How much charge puts FO¹⁶⁺'s 3dδ level at −12.5?

An electron in ℝ³ has H = −½Δ − λ(9/r_A + 8/r_B) in atomic units, with A and B fixed 0.4 apart. 3dδ is the lowest level with axial angular momentum 2. We enclose the coupling λ at which its energy is −12.5.

Bounds are rounded outwards (lower ones down, upper ones up), and the denominator ⟨P·WP⟩ is rounded down. Gaps come from the printed bounds.

Put ξ = (r_A+r_B)/0.4, η = (r_B−r_A)/0.4 and ψ = (x+iy)²e^(−ξ)P(ξ,η), with AB along z. Times 2r_Ar_B, the equation becomes LP = λWP, with W = 6.8ξ + 0.4η ≥ 6.4 and
LP = −(ξ²−1)(P_ξξ − 2P_ξ) − 6ξ(P_ξ − P) − (1−η²)(P_ηη − P) + 6ηP_η.
L is symmetric for the weight [(ξ²−1)(1−η²)]²e^(−2ξ), under which ξ and η are independent, with ⟨ξ⟩ = 77/26, ⟨ξ²⟩ = 257/26, ⟨ξ³⟩ = 1927/52, ⟨ξ⁴⟩ = 2017/13, ⟨η²⟩ = 1/7, ⟨η⁴⟩ = 1/21, ⟨η⁶⟩ = 5/231 and ⟨η⁸⟩ = 5/429.

λ is the lowest eigenvalue of this problem, and Temple's bound needs a floor ρ under the second. The values of 1/λ are the eigenvalues of the attraction relative to −½Δ + 12.5. For one charge Z they are (1/5)Z times 1/3 (once), 1/4, 1/5, …, from hydrogen's levels at m = 2. By Weyl's inequality, the sum's second is at most A's second plus B's first. So 1/λ₂ ≤ (9/5)(1/4) + (8/5)(1/3), and ρ = 60/59 will do. Adding the two top ones already gives λ ≥ 15/17.

L acts as
L(1) = 1 + 6ξ − η²,
L(ξ) = −2 − 5ξ + 8ξ² − ξη²,
L(η²) = −2 + 15η² + 6ξη² − η⁴,
L(η) = 7η + 6ξη − η³,
so P = 24 + ξ + 2η + 2η² has LP = 18 + 139ξ + 14η + 8ξ² + 12ξη + 6η² + 11ξη² − 2η³ − 2η⁴ and WP = 163.2ξ + 9.6η + 6.8ξ² + 14ξη + 0.8η² + 13.6ξη² + 0.8η³.
Then ⟨P·LP⟩/⟨P·WP⟩ ≈ 14243.94/15414.33, the mean, is between 0.92407 and 0.92408, so λ ≤ 0.92408. The residual f = LP − 0.92WP is
18 − 11.144ξ + 5.168η + 1.744ξ² − 0.88ξη + 5.264η² − 1.512ξη² − 2.736η³ − 2η⁴.
Averaged over η, f² is about 351.185 − 425.295ξ + 194.297ξ² − 39.6237ξ³ + 3.04154ξ⁴, and its exact coefficients give ⟨f²⟩ ≤ 15.8. The variance is at most ⟨f²/W⟩/⟨P·WP⟩, and W ≥ 6.4 puts that under 15.8/(6.4×15414.33) ≤ 0.000161. Temple's bound, mean − variance/(ρ − mean), is λ ≥ 0.92407 − 0.000161/(60/59 − 0.92408) ≥ 0.9223.

Goerisch's device recovers what W ≥ 6.4 wastes: for any polynomial w, ⟨f²/W⟩ ≤ 2⟨fw⟩ − ⟨Ww²⟩ + ⟨(f−Ww)²⟩/6.4. From 2.47 at w = 0, the best w of degrees (0,1) in ξ and η gives 1.79 (λ ≥ 0.92281), (1,2) gives 1.36 (λ ≥ 0.92311), (1,4) gives 1.35 (λ ≥ 0.92312), (2,6) gives 0.849 (λ ≥ 0.92347) and (4,8) gives 0.711 (λ ≥ 0.92357).

At w = 0, dropping any term but the 24 from 24 + ξ + 2η + 2η² leaves [0.9176, 0.9247] without ξ, [0.9200, 0.9242] without 2η² and [0.9208, 0.9243] without 2η.

Lehmann's method maximizes Temple's bound over all P of given degrees in ξ and η, still with ρ = 60/59. The small w has the same degrees as P, and the large w, which the gap refers to, one more in ξ and two more in η. Each row raises whichever degree turns out to help more.
degrees | λ ≥ (small w) | λ ≥ (large w) | λ ≤ | gap/λ | time
(0,0) | 0.9143 | 0.9202 | 0.9250 | 0.52% | 1 ms
(1,0) | 0.9198 | 0.9226 | 0.9244 | 0.19% | 2 ms
(1,1) | 0.9211 | 0.9229 | 0.9242 | 0.14% | 4 ms
(1,2) | 0.92335 | 0.92368 | 0.92407 | 0.042% | 8 ms
(2,2) | 0.923905 | 0.923962 | 0.924036 | 0.0080% | 20 ms
(3,2) | 0.923999 | 0.924013 | 0.924032 | 0.0021% | 30 ms
(4,2) | 0.9240196 | 0.9240252 | 0.9240310 | 0.00063% | 40 ms
(5,2) | 0.9240244 | 0.9240280 | 0.9240309 | 0.00031% | 60 ms
(5,3) | 0.9240282 | 0.9240293 | 0.9240308 | 0.00016% | 0.1 s

By scaling, charges 9 and 8 at the distance 0.4λ have the energy (−12.5)/λ². By the virial theorem, distance times energy falls as they part, so FO¹⁶⁺ at 0.4 has 3dδ below (−12.5)/0.924031 ≤ −13.52.